A particle on the complete graph of five sites with three leads

A particle hops with amplitude −1 along the bonds 1–2, 1–3, 1–4, 1–5, 2–3, 2–4, 2–5, 3–4, 3–5, 4–5, and along semi-infinite chains: one at site 1 and two at site 3. The graph's sites have energies ε, and the chains' sites 0. Is the bottom of the spectrum, E₀, a bound state below the band edge −2?
  (a) ε = (−1, −1, 0, 0, −1)
  (b) ε = (0, 0, 0, 1, 1)
  (c) ε = (0, 0, 0, 0, 1)
  (d) ε = (0, 0, 0, 0, 0)

Bounds are rounded outwards (lower ones down, upper ones up). Percentages come from the rounded numbers as printed.

(a) No hopping is positive, so for any positive ψ, H minus the ratios Hψ/ψ is a sum of squares. The least ratio is therefore a lower bound, even if ψ is not normalizable. Let ψ change by a factor x with each step out along a chain, where the ratio is then −x − 1/x. With x = 2/9 and ψ = (20, 19, 17, 16, 19), Hψ on the graph is
  −20 − 19 − 17 − 16 − 19 − 40/9 = −859/9, −19 − 20 − 17 − 16 − 19 = −91, −20 − 19 − 16 − 19 − 68/9 = −734/9, −20 − 19 − 17 − 19 = −75, −19 − 20 − 19 − 17 − 16 = −91
The least ratio is −734/153 there and −85/18 outside, so E₀ ≥ −734/153 ≥ −4.7974.

For an upper bound, take x = 1/5 and ψ = (9, 9, 8, 7, 9). A chain at site i has the amplitudes ψᵢx, ψᵢx², …, which add ψᵢ²x²/(1 − x²) to the squared norm and −2ψᵢ²x/(1 − x²) to the energy. Over the chains Σψᵢ² = 209, so ⟨H⟩ = [−2(81 + 72 + 63 + 81 + 72 + 63 + 81 + 56 + 72 + 63) − 81 − 81 − 81 − 209·(5/12)]/[356 + 209·(1/24)] ≤ −4.7656. As that is below −2, the particle binds.

Hence −4.7974 ≤ E₀ ≤ −4.7656, a gap of 1.1% of the trial state's binding energy (4.7656 − 2 = 2.7656). Numerically (uncertified) E₀ ≈ −4.7698, so the lower bound has 87% of the slack.

(b) With x = 2/7 and ψ = (18, 17, 19, 14, 14), Hψ is
  −17 − 19 − 14 − 14 − 36/7 = −484/7, −18 − 19 − 14 − 14 = −65, −18 − 17 − 14 − 14 − 76/7 = −517/7, 14 − 18 − 17 − 19 − 14 = −54, 14 − 18 − 17 − 19 − 14 = −54
The least ratio is −517/133 there and −53/14 outside, so E₀ ≥ −517/133 ≥ −3.8873.

For an upper bound, take x = 2/7 and ψ = (8, 7, 8, 6, 6). Over the chains Σψᵢ² = 192, so ⟨H⟩ = [−2(56 + 64 + 48 + 48 + 56 + 42 + 42 + 48 + 48 + 36) + 36 + 36 − 192·(28/45)]/[249 + 192·(4/45)] ≤ −3.8466. As that is below −2, the particle binds.

Hence −3.8873 ≤ E₀ ≤ −3.8466, a gap of 2.2% of the trial state's binding energy (3.8466 − 2 = 1.8466). Numerically E₀ ≈ −3.8500, so the lower bound has 92% of the slack.

(c) With x = 3/11 and ψ = (19, 18, 20, 18, 15), Hψ is
  −18 − 20 − 18 − 15 − 57/11 = −838/11, −19 − 20 − 18 − 15 = −72, −19 − 18 − 18 − 15 − 120/11 = −890/11, −19 − 18 − 20 − 15 = −72, 15 − 19 − 18 − 20 − 18 = −60
The least ratio is −89/22 there and −130/33 outside, so E₀ ≥ −89/22 ≥ −4.0455.

For an upper bound, take x = 1/4 and ψ = (7, 7, 8, 7, 6). Over the chains Σψᵢ² = 177, so ⟨H⟩ = [−2(49 + 56 + 49 + 42 + 56 + 49 + 42 + 56 + 48 + 42) + 36 − 177·(8/15)]/[247 + 177·(1/15)] = −2591/647 ≤ −4.0046. As that is below −2, the particle binds.

Hence −4.0455 ≤ E₀ ≤ −4.0046, a gap of 2.0% of the trial state's binding energy (4.0046 − 2 = 2.0046). Numerically E₀ ≈ −4.0094, so the lower bound has 88% of the slack.

(d) With x = 3/11 and ψ = (18, 17, 19, 17, 17), Hψ is
  −17 − 19 − 17 − 17 − 54/11 = −824/11, −18 − 19 − 17 − 17 = −71, −18 − 17 − 17 − 17 − 114/11 = −873/11, −18 − 17 − 19 − 17 = −71, −18 − 17 − 19 − 17 = −71
The least ratio is −873/209 there and −130/33 outside, so E₀ ≥ −873/209 ≥ −4.1771.

For an upper bound, take x = 1/4 and ψ = (7, 7, 8, 7, 7). Over the chains Σψᵢ² = 177, so ⟨H⟩ = [−2(49 + 56 + 49 + 49 + 56 + 49 + 49 + 56 + 56 + 49) − 177·(8/15)]/[260 + 177·(1/15)] = −628/151 ≤ −4.1589. As that is below −2, the particle binds.

Hence −4.1771 ≤ E₀ ≤ −4.1589, a gap of 0.84% of the trial state's binding energy (4.1589 − 2 = 2.1589). Numerically E₀ ≈ −4.1623, so the lower bound has 81% of the slack.